The best shape of cluster for the t–J model on the honeycomb bilayer at n = 7/8

Spin-½ electrons move on an infinite two-dimensional lattice with sites A, B, C and D in each cell, and the operators c are projected so that no site is doubly occupied. Each cell's bonds, with the far end's cell offset in brackets, are of two types:
  α: A–B, C–D, B–A(1,0), D–C(1,0), B–A(0,1), D–C(0,1)
  β (between the layers): A–C, B–D
Each site has four bonds.

  H = Σ_bonds [−t T_ij + J(S_i·S_j − (1/4) n_i n_j)],

with T_ij = Σ_σ (c†_iσ c_jσ + h.c.), n_i = n_i↑ + n_i↓ and S_i the spin at i. Here t = 1 and J = 1.5. There are n = 7/8 electrons per site, or 7/2 per cell, and e is the ground-state energy per site.

Which of these clusters of eight sites gives the highest lower bound on e? Sites are named by position, so B10 is site B of cell (1,0).
  (a) A00 B00 C00 A01 B01 B10 A11 B11
  (b) A02 B02 B10 A11 B11 C11 A12 A20
  (c) A02 B02 C02 B10 A11 B11 C11 A12
  (d) A01 B01 C01 A02 B10 A11 B11 C11
  (e) A01 B01 C01 D01 A02 B10 A11 B11
  (f) A00 B00 C00 D00 A01 B01 A10 B10
  (g) A01 B01 D01 A10 B10 D10 A11 C11
  (h) A01 B01 C01 D01 B10 D10 A11 C11
  (i) A00 B00 C00 D00 A01 C01 A10 C10

Bounds are rounded outwards (lower ones down, upper ones up). Gaps come from the printed numbers.

Averaging a ground state over the lattice's symmetries keeps its energy and gives equivalent terms equal means. All sites are equivalent. So if a cluster operator h has the same total coefficient, for each type of term, as one cell of H − μ Σ n_i, then 4e − 3.5μ = ⟨h⟩, which is at least the lowest level λ of h over all sectors of particle number and Sᶻ. Each bound has its own best μ, and a cluster's means refer to a mixture of the lowest states of h with the right density. A cell has six α bonds and two β bonds, so with the sites numbered as listed, equal weights are:
cluster | bonds | shape | weight of a bond (α, β) | of a site
(a) | α 12 24 45 57 67 78, β 13 | tree | 1, 2 | 1/2
(b) | α 12 27 34 38 45 57, β 46 | tree | 1, 2 | 1/2
(c) | α 12 28 45 56 68, β 13 57 | tree | 6/5, 1 | 1/2
(d) | α 12 24 26 56 67, β 13 68 | tree | 6/5, 1 | 1/2
(e) | α 12 25 27 34 67 78, β 13 24 | 4-ring, four dangling sites | 1, 1 | 1/2
(f) | α 12 25 27 34 56 78, β 13 24 | 4-ring, four dangling sites | 1, 1 | 1/2
(g) | α 12 27 38 45 57 68, β 23 56 78 | two 4-rings, two dangling sites | 1, 2/3 | 1/2
(h) | α 12 27 34 48 57 68, β 13 24 56 78 | three 4-rings | 1, 1/2 | 1/2
(i) | α 12 25 27 34 46 48, β 13 24 56 78 | three 4-rings | 1, 1/2 | 1/2

Upper bounds come from trial states. Uncorrelated sites, filled at random, have energy −147/256. A Fermi sea with one fixed spin direction on each site in a tripled cell (a net spin of 0.02 per site, densities that differ by up to 0.73 on equivalent sites) gives e ≤ −1.2859. Separate strips holding 7/8 of the bonds, in matrix-product states of bond dimension 120, give e ≤ −1.5477. A gap is the distance from a lower bound to −1.5477, relative to the energy −147/256 + 1.5477 ≈ 0.9735 gained over the uncorrelated sites.

Each bound is at its best μ. N lists the particle numbers in one optimal mixture, with uncertified probabilities.
cluster | equal weights | optimized weights | gap | N | seconds
(a) | −2.1628 | −2.0977 | 56% | 6 (0.197), 7 (0.604), 8 (0.198), others (0.001) | 1
(b) | −2.1802 | −1.9747 | 44% | 7 | 2
(c) | −2.0759 | −1.9766 | 44% | 6 (0.03), 7 (0.94), 8 (0.03) | 2
(d) | −1.9710 | −1.8062 | 27% | 4 (0.10), 5 (0.03), 6 (0.26), 8 (0.61) | 1
(e) | −1.9880 | −1.8021 | 26% | 5 (0.26), 6 (0.11), 8 (0.63) | 1
(f) | −2.0379 | −1.8038 | 26% | 5 (0.285), 6 (0.008), 7 (0.129), 8 (0.578) | 1
(g) | −1.9443 | −1.8941 | 36% | 6 (0.47), 7 (0.06), 8 (0.47) | 0.6
(h) | −1.9842 | −1.9069 | 37% | 6 (0.467), 7 (0.066), 8 (0.467) | 0.6
(i) | −1.8656 | −1.7879 | 25% | 5 (0.17), 6 (0.25), 8 (0.58) | 0.5

Cluster (i) is best either way. Reweighting helps (f) most, by 0.2341.

The weights of (a), at μ = −0.11, round to
  h = −0.13 T_12 − 0.34 T_24 − 0.49 T_45 − 1.79 T_57 − 3.25(T_67 + T_78)/2 − 2 T_13 + 2.34 S_1·S_2 + 0.5 S_2·S_4 + 0.49 S_4·S_5 + 2.03 S_5·S_7 + 3.64(S_6·S_7 + S_7·S_8)/2 + 3 S_1·S_3 − 0.74 n_1 n_2 − 0.48 n_2 n_4 + 0.14 n_4 n_5 − 0.02 n_5 n_7 − 1.15(n_6 n_7 + n_7 n_8)/2 − 0.75 n_1 n_3 + 2.11 n_1 + 1.39 n_2 − 0.19 n_3 − 0.01 n_4 − 1.36 n_5 − 0.4(n_6 + n_8)/2 − 1.1 n_7.
With 0, 1, 2, … electrons the lowest levels are about 0.00, −3.86, −6.05, −7.40, −7.90, −8.011, −8.009, −8.006, −8.007. The proved minimum gives e ≥ [−8.0115 − 0.11 × 3.5]/4 ≥ −2.0992. A separate certificate, not shown, has less rounded coefficients, and its own minimum over all particle numbers gives −2.0977.

The weights of (e), at μ = −0.6, round to
  h = −1.73 T_12 − 1.53 T_25 − 1.78 T_27 − 0.43 T_34 − 0.53(T_67 + T_78)/2 − 0.42 T_13 − 1.58 T_24 + 2.9 S_1·S_2 + 2.78 S_2·S_5 + 2.94 S_2·S_7 + 0.17 S_3·S_4 + 0.21(S_6·S_7 + S_7·S_8)/2 + 0.17 S_1·S_3 + 2.83 S_2·S_4 − 0.35 n_1 n_2 − 0.25 n_2 n_5 − 0.43 n_2 n_7 − 0.25 n_3 n_4 − 0.97(n_6 n_7 + n_7 n_8)/2 − 0.24 n_1 n_3 − 0.51 n_2 n_4 − 0.18 n_1 + 1.41 n_2 + 0.1 n_3 + 0.05 n_4 − 0.05 n_5 + 0.52(n_6 + n_8)/2 + 0.55 n_7.
The levels are about 0.00, −2.69, −4.70, −4.98, −5.087, −5.105, −5.112, −5.109, −5.109. The proved minimum gives e ≥ [−5.1120 − 0.6 × 3.5]/4 = −1.8030. A separate certificate with less rounded coefficients gives −1.8021.

For (i), at μ = −0.72, h is the sum over rows of the coefficient times the average of the operators.
operators | equal share | mean at equal shares (uncertified) | optimized coefficient, rounded
T_ij on β bonds, total −2:
  T_13, T_56, T_78 | 3/4 | 0.03 | −0.58
  T_24 | 1/4 | 0.06 | −1.42
S_i·S_j on β bonds, total 3:
  S_1·S_3, S_5·S_6, S_7·S_8 | 3/4 | −0.42 | 0.33
  S_2·S_4 | 1/4 | −0.16 | 2.67
n_i n_j on β bonds, total −0.75:
  n_1 n_3, n_5 n_6, n_7 n_8 | 3/4 | 0.81 | −0.59
  n_2 n_4 | 1/4 | 0.78 | −0.16
n_i, total 2.88:
  n_1, n_3, n_5, n_6, n_7, n_8 | 3/4 | 0.88 | 1.05
  n_2, n_4 | 1/4 | 0.87 | 1.83
The terms that leave no choice add −6(T_12 + T_25 + T_27 + T_34 + T_46 + T_48)/6 + 9(S_1·S_2 + S_2·S_5 + S_2·S_7 + S_3·S_4 + S_4·S_6 + S_4·S_8)/6 − 2.25(n_1 n_2 + n_2 n_5 + n_2 n_7 + n_3 n_4 + n_4 n_6 + n_4 n_8)/6.
The levels are about 0.00, −2.01, −3.62, −4.02, −4.604, −4.635, −4.633, −4.54, −4.630. The proved minimum gives e ≥ [−4.6351 − 0.72 × 3.5]/4 ≥ −1.7888. A separate certificate with less rounded coefficients gives −1.7879. Equal weights let ⟨S_2·S_4⟩ exceed ⟨S_1·S_3⟩ by 0.26, and the optimum brings both to about −0.25.

The gap 0.2402 of (i) splits among the terms of H by the difference of their uncertified means:
term | coefficient per site | mean in the bound | in the best trial state | part of the gap
T_ij on α bonds | −1.5 | 0.1893 | 0.1435 | 0.0687
T_ij on β bonds | −0.5 | 0.1097 | 0.1104 | −0.0004
S_i·S_j on α bonds | 2.25 | −0.3024 | −0.1878 | 0.2579
n_i n_j on α bonds | −0.5625 | 0.7687 | 0.7595 | 0.0052
S_i·S_j on β bonds | 0.75 | −0.2531 | −0.3715 | −0.0888
n_i n_j on β bonds | −0.1875 | 0.7807 | 0.7939 | −0.0025
These approximate parts add up to 0.2401.

Two shapes can share H, each adding its own λ. Pairing (i) with (a), (b), (c), (d), (e), (f), (g) or (h) gains nothing at this precision.

Result: −1.7879 ≤ e ≤ −1.5477, a gap of 25%. The lower bound comes from the separate certificate for cluster (i). The best mean-field energy found, −1.2859, is too high by 0.2618 to 0.5020.

With J tripled, the optimized bounds become (a) −5.5333, (b) −5.2453, (c) −5.2469, (d) −4.9188, (e) −4.9219, (f) −4.9219, (g) −5.1092, (h) −5.1905 and (i) −4.9219, so now (d) is best.